⁵⁰Mn in the s1/2–d3/2–f7/2 shell model with a contact force, spin 2

⁵⁰Mn is modelled as eleven protons and eleven neutrons outside an inert ²⁸Si core, in the finite basis of the orbits 1s1/2, 0d3/2 and 0f7/2 at ε = 0, 1.3 and 3.6 MeV. They interact only through the contact force −C b³ δ(r₁ − r₂), for oscillator orbitals of length b, with C = 50 MeV. Bound E, the lowest of the 1,385 levels with spin I = 2 and either parity.

After allowing for any numerical error, bounds are rounded outwards (lower ones down, upper ones up). Gaps come from the printed numbers.

Some diagonal elements of the interaction V, in MeV:
d3/2–d3/2, J = 0…3: −1.67, −1.00, −0.33, −1.00
d3/2–f7/2, J = 2…5: −2.24, −0.75, −0.50, −0.95 (T = 0) and 0, −0.25, 0, −0.79 (T = 1)
f7/2–f7/2, J = 0…7: −2.43, −1.27, −0.58, −0.60, −0.28, −0.57, −0.14, −0.99
Between J = 0 pairs in s1/2, d3/2, f7/2, V ≈ [−2.03, −0.70, −0.89; −0.70, −1.67, −1.85; −0.89, −1.85, −2.43].

Average over all determinants of protons (s1/2)² (d3/2)⁴ (f7/2)⁵, neutrons (s1/2)² (d3/2)⁴ (f7/2)⁵. Pair counts times means of the unrounded V, isospin 0 then 1, are 3·(−2.0338) + 3·(−2.0338) for s1/2–s1/2, 8·(−0.7441) + 24·(−0.2480) for s1/2–d3/2, 10·(−0.6697) + 30·(−0.2232) for s1/2–f7/2, 10·(−1.0000) + 18·(−0.5556) for d3/2–d3/2, 20·(−0.9822) + 60·(−0.3274) for d3/2–f7/2 and 14.0625·(−0.8107) + 30.9375·(−0.3474) for f7/2–f7/2. With Σε = 46.4, this centroid, taken without regard to spin, is −72.54.

H is the sum over 231 pairs of V + (ε₁ + ε₂)/21, whose lowest eigenvalues, with their (J, T), are at least −4.265 (0⁺, 1), −2.695 (1⁺, 0), −2.012 (2⁻, 0) and −1.613 (1⁺, 0). So E ≥ 231·(−4.265) ≥ −985.22.

Minimizing ⟨H⟩ over two-body density matrices that obey necessary conditions gives a lower bound. Coupled to good angular momentum, the matrix has 47 entries, with ⟨I²⟩ = 6 (which fixes the spin only on average). D, Q and G require ⟨O†O⟩ ≥ 0 for O = aa, a†a† and a†a, and T1 and T2 require ⟨O†O + OO†⟩ ≥ 0 for a†a†a† and a†a†a, in blocks labelled by the rank, parity and isospin of O. Where a row's optimum clearly violates a block not yet imposed, one is named.
conditions | blocks, largest size | E ≥ | gap | violated eigenvalue | time
D | 18, 4 | −712.81 | 12835% | G(1⁺, 0): −38 | 30 ms
DQ | 36, 4 | −105.80 | 572% | G(1⁺, 0): −0.57 | 40 ms
DG | 42, 5 | −85.05 | 153% | Q(3⁻, 0): −0.21 | 60 ms
DQG | 60, 5 | −82.83 | 108% | T2(3/2⁻, 1/2): −0.092 | 70 ms
+T1 | 93, 13 | −82.83 | 108% | T2(3/2⁻, 1/2): −0.092 | 0.2 s
+T2 | 132, 38 | −81.08 | 73% | – | 0.6 s
From above, diagonalization in the better parity sector (5,576 states, 2 s) gives −77.49. So −81.08 ≤ E ≤ −77.49 MeV, with the lower bound from the +T2 row, whose own certificate isn't printed. Gaps to that upper bound are shares of 4.95 MeV, the trial state's gain below the centroid.

In the trial state, the DQG certificate's squares make up its gap of 5.34 MeV (G 92%, Q 8%). Of its 24 G blocks, these matter most. Listed, from unrounded values, are the lowest eigenvalue at the DQ optimum, the MeV lost if the block is dropped, its squares' value in the trial state, and the main transitions in its leading square.
block | eigenvalue | loss | value | transitions
(0⁺, 1) | −0.16 | 4.7 | 1.14 | 40% f7/2→f7/2, 40% d3/2→d3/2, 20% s1/2→s1/2
(3⁺, 0) | −0.57 | 1.8 | 0.79 | 98% f7/2→f7/2
(5⁺, 0) | −0.41 | 1.1 | 0.94 | 100% f7/2→f7/2
(1⁺, 1) | −0.48 | 0.74 | 0.78 | 44% f7/2→f7/2, 24% d3/2→d3/2, 17% s1/2→s1/2
(3⁻, 0) | −0.50 | 0.56 | 0.23 | 75% f7/2→s1/2, 14% f7/2→d3/2, 7% s1/2→f7/2
(1⁺, 0) | −0.57 | 0.32 | 0.05 | 99% d3/2→d3/2
(5⁻, 0) | −0.50 | 0.23 | 0.23 | 77% f7/2→d3/2, 23% d3/2→f7/2
(2⁻, 0) | −0.50 | 0.12 | 0.17 | 84% f7/2→d3/2, 16% d3/2→f7/2

The orbits' occupations (uncertified), and the number of pairs in the fullest J = 0 isotriplet:
optimum | s1/2 | d3/2 | f7/2 | pairs
DQ | 3.51 | 6.86 | 11.63 | 11.37
DQG | 3.91 | 7.39 | 10.69 | 4.27
+T1 | 3.91 | 7.39 | 10.69 | 4.27
+T2 | 3.94 | 7.56 | 10.51 | 3.96
diagonalization | 3.96 | 7.76 | 10.27 | 3.17

With ⟨H⟩ ≤ −77.49 added, the last rung proves that the lowest state has, on average, 2.89 to 4.00 nucleons in s1/2, 5.94 to 8.00 in d3/2 and 9.99 to 12.20 in f7/2.